Barta's bound for the XXZ model on a 16-site fragment of the face-centred cubic lattice

For 16 spins 1/2, H = Σ (−SᵢˣSⱼˣ − SᵢʸSⱼʸ + 0.5 SᵢᶻSⱼᶻ) over 30 bonds: 1–7, 1–9, 2–4, 2–8, 2–10, 3–4, 3–10, 3–11, 3–12, 4–10, 4–12, 5–6, 5–7, 5–13, 5–14, 6–8, 6–14, 7–9, 7–13, 7–14, 7–15, 8–10, 8–16, 9–11, 9–15, 10–12, 10–16, 11–12, 13–14, 13–15. Bound the lowest energy E with total Sᶻ = 0, and the step from E to the lowest energy with Sᶻ = 1.

Bounds are rounded outwards (lower ones down, upper ones up) unless marked “about”, and the stars' minima are rounded down. Errors and the step's range come from the printed bounds.

Every exchange element is −1/2, though the graph has odd loops, so E ≥ min Hψ/ψ for any ψ > 0 on the 12,870 configurations with 8 spins down. If a counts antiparallel bonds, ψ = 1 has Hψ/ψ = 3.75 − 0.75a. As a is at most 24 and averages 30×2×8×8/(16×15) = 16, −14.25 ≤ E ≤ −8.250.

Take ψ = tᵃ with t = 1.17. Exchanging an antiparallel bond's spins adds −½t^(the change in a) to the diagonal energy. The worst configuration at 12 of the 21 values of a:
a | configurations | down spins of the worst | Hψ/ψ
24 | 2 | {1,4,5,8,10,11,14,15} | −2.25 − ½(12t⁻² + 12t⁻³) ≥ −10.380
21 | 124 | {1,4,6,8,10,11,13,15} | −1.5 − ½(3t + 5 + 2t⁻¹ + 6t⁻² + 5t⁻³) ≥ −10.363
19 | 1176 | {1,3,6,8,10,11,13,15} | −1 − ½(t² + 4t + 7 + 4t⁻¹ + 3t⁻²) ≥ −10.330
18 | 1998 | {1,3,6,8,10,12,13,15} | −0.75 − ½(8t + 10) ≥ −10.430
17 | 2248 | {1,3,7,8,10,12,13,15} | −0.5 − ½(4t² + 5t + 6 + t⁻¹ + t⁻²) ≥ −9.956
15 | 1620 | {1,2,3,5,6,8,9,11} | −½(3t³ + 5t² + 2t + 5) ≥ −9.495
13 | 800 | {2,3,4,5,7,10,13,14} | 0.5 − ½(t⁴ + 5t³ + 4t² + t + 2) ≥ −8.764
11 | 280 | {3,4,5,6,10,12,13,14} | 1 − ½(2t⁴ + 5t³ + 3t² + t) ≥ −7.517
9 | 56 | {2,3,4,10,11,12,13,15} | 1.5 − ½(2t⁴ + 3t³ + 3t² + t) ≥ −5.415
7 | 28 | {2,3,4,9,10,11,12,15} | 2 − ½(3t⁴ + 3t³ + t²) ≥ −3.898
5 | 4 | {2,3,4,6,8,10,11,12} | 2.5 − ½(t⁵ + t⁴ + 2t³ + t²) ≥ −1.820
2 | 2 | {1,5,6,7,9,13,14,15} | 3.25 − ½(2t⁵) ≥ 1.057
The other values of a give at least −10.339, so E ≥ −10.430. Raising t worsens the row a = 18, and lowering it a = 24. Numerically, those values of a hold 24% and 0.44% of the true state's weight.

For comparison, a star of d bonds with Sᶻ = m has its lowest level at −Δ/4 − ½√((d+1)²/4 + (Δ² − 1)m²) if |m| ≤ (d − 1)/2, where Δ = 0.5 is the zz coupling. Its polarized states, at Δd/4, lie higher. H is half the sum of the stars of 2, 3, 4 and 6 bonds around every site, with the minima −0.125 − ½√(1.5² − 0.75×0.5²), −0.125 − 4/4, −0.125 − ½√(2.5² − 0.75×0.5²) and −0.125 − ½√(3.5² − 0.75×0.5²), so E ≥ ½(−2×0.844 − 4×1.125 − 8×1.357 − 2×1.862) = −10.384.

The eigenvector certifies −9.43690 ≤ E ≤ −9.43689. Barta's and Rayleigh's bounds, each optimized, with parameters counted after symmetry and errors relative to that upper end:
  tᵃ (1 parameter): −10.421 (10%) and −9.239 (2.1%)
  a factor per bond (12 parameters, 0.2 s): −10.008 (6.1%) and −9.268 (1.8%)
  + pairs at distance 2 (24 parameters, 0.7 s): −9.798 (3.8%) and −9.401 (0.38%)
  + all pairs (43 parameters, 2 s): −9.619 (1.9%) and −9.4286 (0.088%)
Rayleigh's best t is about 1.286, and at its unrounded value Barta's bound is about −11.5.

With 7 spins down, such functions give [−9.399, −9.2255]. So by them alone the step lies between −9.399 + 9.4286 = 0.0296 and −9.2255 + 9.619 = 0.3935. That sector's eigenvector certifies [−9.22907, −9.22906], and the two eigenvectors narrow the difference to [0.20782, 0.20784].